An acceptor in a spherical valence band

The Luttinger parameters are γ₁ = 1 and γ₂ = γ₃ = 0.25. With spin-3/2 matrices J, in effective atomic units, H = 0.8125p² − 0.25(p·J)² − 1/r. Enclose E, the lowest level with total angular momentum F = 7/2 and even parity, in the 3D continuum.

Bounds are rounded outwards (lower ones down, upper ones up), and each ε up to which W ≥ 0 is proved is rounded down. Gaps and percentages come from the printed numbers.

The bands' inverse masses are 0.5 and 1.5. The kinetic energy is ½p·Gp for a 12×12 matrix G, whose symmetric choice has eigenvalues 0 (×4), 1.25 (×6) and 2.25 (×2). The momenta commute, so ½iε_abc J_c can be added to G_ab for free, which makes them 0.5 (×10) and 3.5 (×2).

The kinetic energy is at least 0.25p², and the sector's lowest Coulomb level has n = 3, so E ≥ −1/(2·0.5·3²) ≥ −0.11112. From above, the trial function r² e^(−λr) with nℓ = 3d has ⟨H⟩ = (4/7)λ² − (1/3)λ, and λ = 0.29 gives E ≤ −0.04860.

To prove E ≥ ε, show that H − ε has no negative eigenvalue. For a share t of the kinetic energy, write H − ε = [t(p² + λ²)/2 − 1/r] + W. The bracket is diagonal in the Sturmians, which are Coulomb functions with the common exponent λ and ⟨1/r⟩ = 1. Its entries are tλn − 1, with n = radial nodes + ℓ + 1, so only the first few are negative. W is a sum of squares ‖Xψ‖². Projecting each Xψ on a few Sturmians can only lower it, and leaves a finite matrix (Bazley–Fox).

Take t = 0.49, λ = 0.55 and ε = −0.07412, so that W = ½p·(G − 0.49)p + 0.0000075. Drop the last term, which is positive. Let c₁ to c₈ be ψ's coefficients on (nℓ) = 3d, 4d, 5d, 5g, 6d, 6g, 7d, 7g. The bracket is nonnegative on all others, and on these it gives
  −0.1915c₁² + 0.078c₂² + 0.3475c₃² + 0.3475c₄² + 0.617c₅² + 0.617c₆² + 0.8865c₇² + 0.8865c₈².
Projected on n ≤ 6, the term in p·(G − t)p adds
  0.5341(c₁ + 0.3844c₂ − 0.06379c₃ + 0.9421c₄ − 0.1250c₅ + 0.3575c₆ − 0.06250c₇ + 0.1397c₈)²
  + 0.5916(c₂ + 0.4018c₃ − 0.04915c₄ − 0.3252c₅ + 0.9300c₆ − 0.1626c₇ + 0.3635c₈)²
  + 0.5398(c₃ − 0.1223c₄ + 0.005346c₅ − 0.001013c₆ − 0.4047c₇ + 0.9048c₈)²
  + 0.02064(c₄ + 0.2089c₆ − 0.04576c₈)²
  + 0.007053(c₅ − 0.1895c₆ + (2/3)c₇ − 0.4444c₈)²
  + 0.01546(c₆ + (√22/11)c₈)²
  + 0.002750(c₇)²
  + 0.01227(c₈)².
The sum has the diagonal 0.343, 0.749, 0.985, 0.852, 0.695, 1.21, 0.999, 1.43. Eliminating c₈ down to c₁ gives the pivots 1.43, 0.959, 1.17, 0.659, 0.829, 0.703, 0.382, 0.027. With no negative pivots, E ≥ −0.07412.

Now every square is projected on n ≤ N + 1. The upper bound is Rayleigh–Ritz's on n ≤ N, with its own λ, and both are checked in interval arithmetic.
N | functions | λ | t | lower | upper | gap/binding | seconds, given λ
3 | 1 | 0.55 | 0.48 | −0.0727 | −0.048 | 0.35 | 0.06
4 | 2 | 0.5 | 0.498 | −0.0723 | −0.048 | 0.34 | 0.05
5 | 4 | 0.55 | 0.47 | −0.07126 | −0.07086 | 0.0056 | 0.05
7 | 8 | 0.55 | 0.47 | −0.071137 | −0.071100 | 5.2e-4 | 0.05
9 | 12 | 0.55 | 0.47 | −0.0711204 | −0.0711129 | 1.1e-4 | 0.05
12 | 18 | 0.8 | 0.22 | −0.07111636 | −0.07111546 | 1.3e-5 | 0.06
16 | 26 | 0.8 | 0.22 | −0.071115918 | −0.071115872 | 6.5e-7 | 0.06
The binding energy obeys 0.071115872 ≤ −E ≤ 0.071115918, and relative gaps use its lower end. The earlier lower bounds fall short of the best upper one by 56% (heaviest mass) and 4.2% (the worked projection).

At N = 12 and λ = 0.8, a small t leaves more Sturmians with tλn < 1, and a large t makes W ≥ 0 fail sooner:
t | 1/(tλ) | W ≥ 0 is proved up to ε = | lower
0.02 | 62.5 | −0.00640 | none found
0.06 | 20.8 | −0.01920 | none found
0.1 | 12.5 | −0.03200 | −0.07111664
0.22 | 5.68 | −0.07040 | −0.07111636
0.35 | 3.57 | −0.11200 | −0.1121

The best Ritz function's moments (uncertified), with the first trial's in brackets, are ⟨1/r⟩ ≈ 0.142 (0.0967), ⟨r⟩ ≈ 8.35 (12.1) and ⟨p²⟩ ≈ 0.247 (0.0841). The weights of ℓ = 2 and 4 are 0.6796 and 0.3204.

Other levels, bounded the same way:
sector | level | lower | upper | level − E ≥ | ≤
F = 3/2, even | 1 | −0.649291 | −0.649269 | −0.578176 | −0.578153
F = 3/2, odd | 1 | −0.234043 | −0.234032 | −0.162928 | −0.162916
F = 5/2, odd | 1 | −0.156309 | −0.156296 | −0.085194 | −0.085180

Varying a factor on γ₂ and γ₃:
factor | binding at least | at most
0.3 | 0.054864 | 0.054865
0.6 | 0.057966 | 0.057968
0.9 | 0.066469 | 0.066471
1 | 0.071115 | 0.071116